8 repelling beads joined by 10 springs

Classical beads a to h move in three dimensions. Each of the springs ab, af, bc, bh, cd, de, dh, ef, eg, gh has the energy r²/2, and each of the 28 pairs of beads adds 1/r, r being their distance. Springs can cross. Enclose the lowest energy E₀.

Bounds are rounded outwards (lower ones down, upper ones up) after allowing for numerical error, which can move even a round value, the best c is rounded down, and energies in other dimensions are rounded up. Gaps come from the printed bounds.

For any w > 0, 1/r ≥ m(w) − wr²/2 with m = (3/2)w^(1/3), and equality at w = 1/r³. Giving each pair a weight w leaves Σ m(w) plus a quadratic form in the positions, with the matrix Ω = L − L(w), where L is the springs' graph Laplacian and L(w) that of the weights. So Ω ⪰ 0 proves E₀ ≥ Σ m(w).

Equal weights. The degrees are 2, 3, 2, 3, 3, 2, 2, 3, and det(λ − L) = λ(λ − 1)(λ − 2)(λ − 3)(λ − 4)(λ³ − 10λ² + 29λ − 22). Its lowest nonzero root, 1, must cover the eigenvalue 8w of L(w), so w = 0.125 and E₀ ≥ 20.99.

Paths. There are 10, 12, 6 pairs at graph distances D = 1, 2, 3. Try w = c/D³. By Cauchy–Schwarz a pair's r² is at most D times the sum of r² along a shortest path, so it loads each spring there by c/D², shared equally among such paths. The loads, divided by c, are
ab ef: 1 + 3/4 + (9/4)/9 = 2
bh de: 1 + 3/4 + 2/9 = 1.9722
af: 1 + 2/4 + (23/12)/9 = 1.713
cd gh: 1 + 2/4 + (7/4)/9 = 1.6944
bc eg: 1 + 2/4 + (17/12)/9 = 1.6574
dh: 1 + 2/4 + (5/4)/9 = 1.6389
Loads up to 1 keep Ω ⪰ 0, so c ≈ 0.5000. The unrounded c gives m ≈ 1.19055, 0.59528, 0.39685 and E₀ ≥ 21.42. Testing Ω directly allows c = 0.6206, for 23.03.

Free weights. E is convex in the Gram matrix of the beads, so its minimum in 7 dimensions is easy to find, and its unrounded distances give the best w, here rounded down.
pairs | D | r | w | m
ab ef | 1 | 1.348 | 0.407 | 1.1116
af | 1 | 1.240 | 0.523 | 1.2085
bc eg | 1 | 1.215 | 0.557 | 1.2342
bh de | 1 | 1.364 | 0.393 | 1.0987
cd gh | 1 | 1.240 | 0.524 | 1.2093
dh | 1 | 1.149 | 0.658 | 1.3047
ac fg | 2 | 2.296 | 0.0826 | 0.6533
ae bf | 2 | 2.115 | 0.105 | 0.7077
ah df | 2 | 2.254 | 0.0873 | 0.6654
bd eh | 2 | 1.623 | 0.234 | 0.9243
bg ce | 2 | 2.398 | 0.0724 | 0.6252
ch dg | 2 | 1.683 | 0.209 | 0.8902
ad fh | 3 | 2.362 | 0.0759 | 0.6351
ag cf | 3 | 2.768 | 0.0471 | 0.5417
be | 3 | 2.142 | 0.101 | 0.6986
cg | 3 | 2.718 | 0.0497 | 0.5515
Ω has the diagonal 0.672, 1.131, 0.458, 0.819, 1.131, 0.672, 0.458, 0.819, and exact elimination finds only the positive pivots 0.672, 0.607, 0.223, 0.251, 0.02, 0.002, 0.009. So E₀ ≥ 24.356. Weights of 14 digits (<0.01 s) give 24.370937, and with the best of 150 descents in 3D,
24.370937 ≤ E₀ ≤ 24.370938.

Relative to the upper bound, the gap is 14% with equal weights, 12% with paths, 5.5% with the best c and under 0.0001% with free weights. The relaxed optimum spans 3 dimensions (numerically), with Σx² = 5.93, 5.85, 1.56 along its principal axes. The best energies found in 1D (30.7379) and in 2D (24.9862) obey the same bound.